Weighted clusters for the spin-1 bilinear-biquadratic model on the triangle-decorated simple cubic lattice, J = (1, 1), b = 0.2

Spins 1 sit on the infinite simple cubic lattice with an extra site joined to both ends of every bond. Its 3D cell has four sites (A, B1 to B3), and A(1,0,0) is A shifted by (1,0,0) cells. Each cell's nine bonds form two symmetry classes:
class 1, J₁ = 1: A–A(1,0,0), A–A(0,1,0), A–A(0,0,1) (original bonds, making a connected net)
class 2, J₂ = 1: A–B1, A–B1(0,1,0), A–B2, A–B2(0,0,1), A–B3, A–B3(−1,0,0) (making a connected net)
H = Σ J [Sᵢ·Sⱼ + b (Sᵢ·Sⱼ)²] counts each bond once, with b = 0.2 and ħ = 1. Bound the ground-state energy per site, e.

Bounds are rounded outwards (lower ones down, upper ones up). Unless stated otherwise, gaps and percentages come from the printed numbers.

Let c₁, c₂ be the means of ⟨S·S⟩ over each class and q₁, q₂ those of ⟨(S·S)²⟩ over each class. Then e = 0.75 c₁ + 1.5 c₂ + 0.15 q₁ + 0.3 q₂. One bond has S·S = −2, −1, 1 at total spin 0, 1, 2, with levels −1.2, −0.8, 1.2. Term by term, e ≥ −(9/4) × 1.2 = −2.7000.

Any state bounds e from above. These repeat a unit along the given cell vectors, perhaps with commuting or disjoint gates on top, so that interval arithmetic can evaluate them on the infinite lattice.
optimized unit | repeated by | e ≤
eight unentangled spins | (1,1,0) (1,0,1) (0,1,1) | −0.4280
one 8-site cluster | (1,1,0) (1,0,1) (0,1,1) | −0.5235
one 8-site cluster joined by two 3-site gates | (1,1,0) (1,0,1) (0,1,1) | −0.5728

For Anderson's cluster bound, spread one cell's total couplings, 3 for c₁, 6 for c₂, 0.6 for q₁ and 1.2 for q₂, over the matching terms in a cluster, to make an operator W. Averaged over its symmetry copies, ⟨W⟩ = 4e in the ground state, so e ≥ λ/4 for its lowest eigenvalue λ. The weights can be tuned, and other terms added with weights that cancel over equivalent places, since neither changes that average. These are six of 40 clusters tried with tuned weights, each the best trade-off of bound and simplicity in its size range, except V, picked as a weaker contrast:
I, A with three of its twelve neighbours: A, B3(−1,0,0), A(−1,0,0), B3
II, a triangle with two of its 20 neighbours: A, B1, A(0,−1,0), B3(−1,−1,0), A(−1,−1,0)
III, a class-2 bond with five of its eleven neighbours: A, B1, A(0,−1,0), B3(−1,0,0), A(−1,0,0), B3, A(1,0,0)
IV, a class-2 bond with six of its eleven neighbours: A, B1, A(0,−1,0), B3(−1,0,0), A(−1,0,0), B3, A(1,0,0), B1(0,1,0)
V, a class-1 bond with four of its 21 neighbours and two further sites: A, A(1,0,0), B3(1,0,0), B3(−1,0,0), A(−1,0,0), A(2,0,0), B3(2,0,0), B3(−2,0,0)
VI, A with nine of its twelve neighbours: A, B3(−1,0,0), B1, B2, B1(0,1,0), B2(0,0,1), A(0,1,0), A(0,−1,0), A(0,0,1), A(0,0,−1)

The table has certified lower bounds on e, with the number of free weights in brackets. The gap is from a row's best bound to the best trial state's energy, relative to 1.1728, that state's depth below the infinite-temperature energy 0.6.
cluster | sites | bonds by class | equal weights | tuned weights | added pair terms | added four-site terms | gap | seconds
I | 4 | 1+3 | −1.5637 | −1.3119 (4) | none free | none free | 63% | <0.1
II | 5 | 2+4 | −1.3113 | −1.1443 (2) | none free | none free | 49% | 0.1
III | 7 | 3+6 | −1.1672 | −0.9269 (8) | −0.9269 (10) | −0.9269 (16) | 30% | 0.4
IV | 8 | 3+7 | −1.1567 | −0.8705 (10) | −0.8611 (20) | −0.8530 (72) | 24% | 4
V | 8 | 3+6 | −1.4755 | −1.2352 (6) | −1.2266 (10) | −1.2242 (16) | 56% | 1
VI | 10 | 4+9 | −1.0966 | −0.7975 (4) | −0.7914 (8) | not run | 19% | 10
On VI, tuned weights close 57% of the gap from −1.0966 and added pair terms 1.2%. The 7 sites of III beat the 8 of V by 0.2973.

Number the sites of VI from 1 to 10. Each row's terms share its weight evenly.
for | terms | equal weight | mean in a ground state of that W | tuned weight
c₁ | 1–7, 1–8, 1–9, 1–10 | 3 | −0.655 | 3
c₂ | 1–2 | 2/3 | −1.085 | 0.577
c₂ | 1–3, 1–4, 1–5, 1–6 | 8/3 | −0.561 | 4.218
c₂ | 3–8, 4–10, 5–7, 6–9 | 8/3 | −1.000 | 1.205
q₁ | 1–7, 1–8, 1–9, 1–10 | 0.6 | 1.496 | 0.6
q₂ | 1–2 | 2/15 | 2.050 | 0.585
q₂ | 1–3, 1–4, 1–5, 1–6 | 8/15 | 1.424 | 1.154
q₂ | 3–8, 4–10, 5–7, 6–9 | 8/15 | 1.001 | −0.539
Equal weights let c₂ be −1.085 on 1–2 but −0.561 on the equivalent 1–3. Tuning gives these two terms the weights 0.58 and 1.1, and both means become −0.761 in a mixture of the tuned W's lowest states. For total Sᶻ = 0, 1, 2, 3, 4, W's lowest levels are −3.1903, −3.1903, −3.1895, −3.1895, −3.1895, and no other sector goes below the least of them. With these rounded weights, interval Cholesky factorization proves W ≥ −3.1904, so e ≥ −0.7976. The table's −0.7975 comes from a separate certificate, with the weights tuned to seven decimals.

That optimum still tells apart operators that the lattice makes equivalent. Added terms equalize the sets (a) and (b) in turn, each the best of up to four tried, using two of the four further free weights.
set | added terms | mean just before its turn | weight
(a) | (S·S)² on 2–3, 2–4, 2–5, 2–6 | 1.111 | −0.162
(a) | (S·S)² on 3–4, 3–6, 4–5, 5–6 | 1.183 | 0.162
(b) | (S·S)² on 2–7, 2–8, 2–9, 2–10 | 1.110 | −0.129
(b) | (S·S)² on 3–9, 3–10, 4–7, 4–8, 5–9, 5–10, 6–7, 6–8 | 1.277 | 0.129
The eight earlier weights are now 3, 0.654, 4.133, 1.213, 0.6, 0.535, 1.178, −0.513. With this rounding, W ≥ −3.1713, so e ≥ −0.7929, a gain of 0.0047. With unrounded weights, the two steps bring 23% and 77% of the gain. The table's −0.7914 comes from a separate certificate, with all eight free weights tuned to seven decimals.

The best lower bound is the table's entry for VI with added pair terms, whose certificate isn't printed. So −0.7914 ≤ e ≤ −0.5728, which is 0.1448 to 0.3634 below the unentangled state's −0.4280.
uncertified mean | optimum of cluster VI | best trial state | difference × coefficient in e
c₁ | −0.4638 | −0.3741 | 0.0673
c₂ | −0.7516 | −0.6582 | 0.1401
q₁ | 1.4250 | 1.4597 | 0.0052
q₂ | 1.5671 | 1.5866 | 0.0059
The last column adds up to 0.2185, which differs from cluster VI's gap of 0.2186 owing to rounding.

Retuning cluster IV, without added terms, at other values of b gives these bounds, beside its uncertified means:
b | e ≥ | c₁ | c₂ | q₁ | q₂
−0.4 | −3.2653 | −0.30 | −0.79 | 1.75 | 2.22
−0.2 | −2.3657 | −0.33 | −0.85 | 1.62 | 2.00
0 | −1.5726 | −0.39 | −0.85 | 1.41 | 1.73
0.4 | −0.2116 | −0.52 | −0.74 | 1.39 | 1.44
0.6 | 0.4113 | −0.51 | −0.68 | 1.38 | 1.33
1 | 1.5666 | −0.31 | −0.52 | 1.19 | 1.12
Used as a trial state at another b, the original ground state has energy e + (0.75 q₁ + 1.5 q₂)(b − 0.2), which can't be below that row's bound. Since e ≤ −0.5728, b = 1 gives 0.75 q₁ + 1.5 q₂ ≥ (1.5666 + 0.5728)/0.8 ≥ 2.674 and b = −0.2 gives 0.75 q₁ + 1.5 q₂ ≤ (−2.3657 + 0.5728)/(−0.4) ≤ 4.483.